Ground-state bootstrap of a Kerr oscillator and one linear mode

Bosonic modes a and b have, with no cut-off on the number of quanta,
  H = a†²a² − 2a†a + 2b†b + 0.5(a†b† + ab).
Bound its lowest eigenvalue E₀ on both sides.

Bounds, including derived ones, are rounded outwards (lower ones down, upper ones up). Widths, growth factors and percentages come from the printed numbers, and keep two significant digits.

H conserves a†a − b†b. Means are taken in a ground state, averaged over all phase rotations that fix H and complex conjugation, so they are real. The equations of motion are
  [a, H] = 2a†a² − 2a + 0.5b†
  [b, H] = 0.5a† + 2b
Stationarity, ⟨[O, H]⟩ = 0, gives
  O = ab: 2⟨a†a²b⟩ + 0.5⟨a†a⟩ + 0.5⟨b†b⟩ + 0.5 = 0
No operator lowers the ground energy, so ⟨O†[H, O]⟩ ≥ 0:
  O = a: −2⟨a†²a²⟩ + 2⟨a†a⟩ − 0.5⟨ab⟩ ≥ 0
  O = a†: 2⟨a†²a²⟩ + 2⟨a†a⟩ + 0.5⟨ab⟩ − 2 ≥ 0
  O = b: −0.5⟨ab⟩ − 2⟨b†b⟩ ≥ 0
  O = b†: 0.5⟨ab⟩ + 2⟨b†b⟩ + 2 ≥ 0
  O = a†a: −0.5⟨ab⟩ ≥ 0
  O = a†b: 2⟨a†²b†a²b⟩ − 0.5⟨a†a²b⟩ + 0.5⟨b†ab²⟩ − ⟨ab⟩ − 4⟨b†b⟩ ≥ 0

A product of two consecutive integers is nonnegative, so it may be subtracted:
  H − 0.937(a†a − 1)(a†a − 2) − 0.063(a†a − 2)(a†a − 3) = 0.126a†a + 0.5(a†b† + ab) + 2b†b − 2.252
This equals −2.378 + v†Gv, where the positive pivots of G's Gaussian elimination show that it is a sum of squares:
  v = (b, a†), G = [2, 0.5; 0.5, 0.126], pivots ≈ 2.0, 0.0010
So E₀ ≥ −2.378. With squares only, the optimum has ⟨(a†a − 1)(a†a − 2)⟩ = −0.25, which no whole number of quanta allows. Imposing (a†a − 1)(a†a − 2) ≥ 0 and (a†a − 2)(a†a − 3) ≥ 0, chosen near the mean number of quanta that diagonalization gives, closes 60% of its distance from the best upper bound found below.

By themselves, squares O†O with O above weight 2 add nothing, since their leading terms can't cancel. They count in the rows that impose both ⟨O†O⟩ ≥ 0 and ⟨O†[H, O]⟩ ≥ 0, which do not use the products. The weights are 1 for a and 2 for b. The table has the least and greatest ⟨H⟩ that the constraints allow, for all O up to a weight, from exactly checked semidefinite duals. The width between them is relative to 1.12, the best upper bound's gain over the best coherent state, whose energy is about −1.129.

constraints | free moments | lower | upper | width | seconds
squares only | 4 | −2.567 | none | — | 0.03
squares and such products | 4 | −2.376 | none | — | 0.03
both, weight 2 | 5 | −2.567 | −0.689 | 1.7 | 0.07
both, weight 3 | 9 | −2.466 | −1.927 | 0.48 | 0.1
both, weight 4 | 14 | −2.25058 | −2.211 | 0.035 | 0.2
both, weight 5 | 19 | −2.2500052 | −2.249987 | 1.6×10⁻⁵ | 0.4
both, weight 6 | 26 | −2.25000003 | −2.24999997 | 5.4×10⁻⁸ | 1

A trial state with 30 oscillator states a mode gives E₀ ≤ −2.24999999. With constraints left out at weight 5, each bound's distance from the opposite end of the best interval, [−2.25000003, −2.24999999], grows by the factor in brackets:

restriction | lower | upper
O above weight 2 only annihilates | −2.567 (×61000) | −0.689 (×1.2×10⁵)
O above weight 2 has at most one creation operator | −2.2589 (×1700) | −2.186 (×4900)
no O above weight 2 mixes modes | −2.298 (×9200) | −2.141 (×8400)
⟨O†[H, O]⟩ ≥ 0 only to weight 4, stationarity kept | −2.25013 (×25) | −2.232 (×1400)
⟨O†O⟩ only to weight 4 | −2.2500064 (×1.2) | −2.249986 (×1.1)

With ⟨H⟩ at most the trial state's energy, the constraints bound other means, beside uncertified values.

mean of | certified at weight 5 | an optimum with squares only
a†a | [1.12009, 1.12016] | 1.56
b†b | [0.12009, 0.12010] | 0.16
a†²a² | [0.24999, 0.25012] | 0.88
a†b† + ab | [−1.00001, −0.99998] | −1.28
a†b†ab | [0.24999, 0.25001] | not fixed

The best coherent state, rounded to a = 1 and b = −0.3, gives E₀ ≤ −1.120. On the Fock states |1, 0⟩, |2, 1⟩, |3, 2⟩,
  H = [−2, 0.5√2, 0; 0.5√2, 0, 0.5√6; 0, 0.5√6, 4],
and the vector (1, −0.35, 0.07) gives E₀ ≤ −2.2488. The ratio ⟨a†²a²⟩/⟨a†a⟩² is in [0.1992, 0.1994], so the number distribution is narrower than Poisson's. The covariance of a†a and b†b is positive, in [0.11545, 0.11550].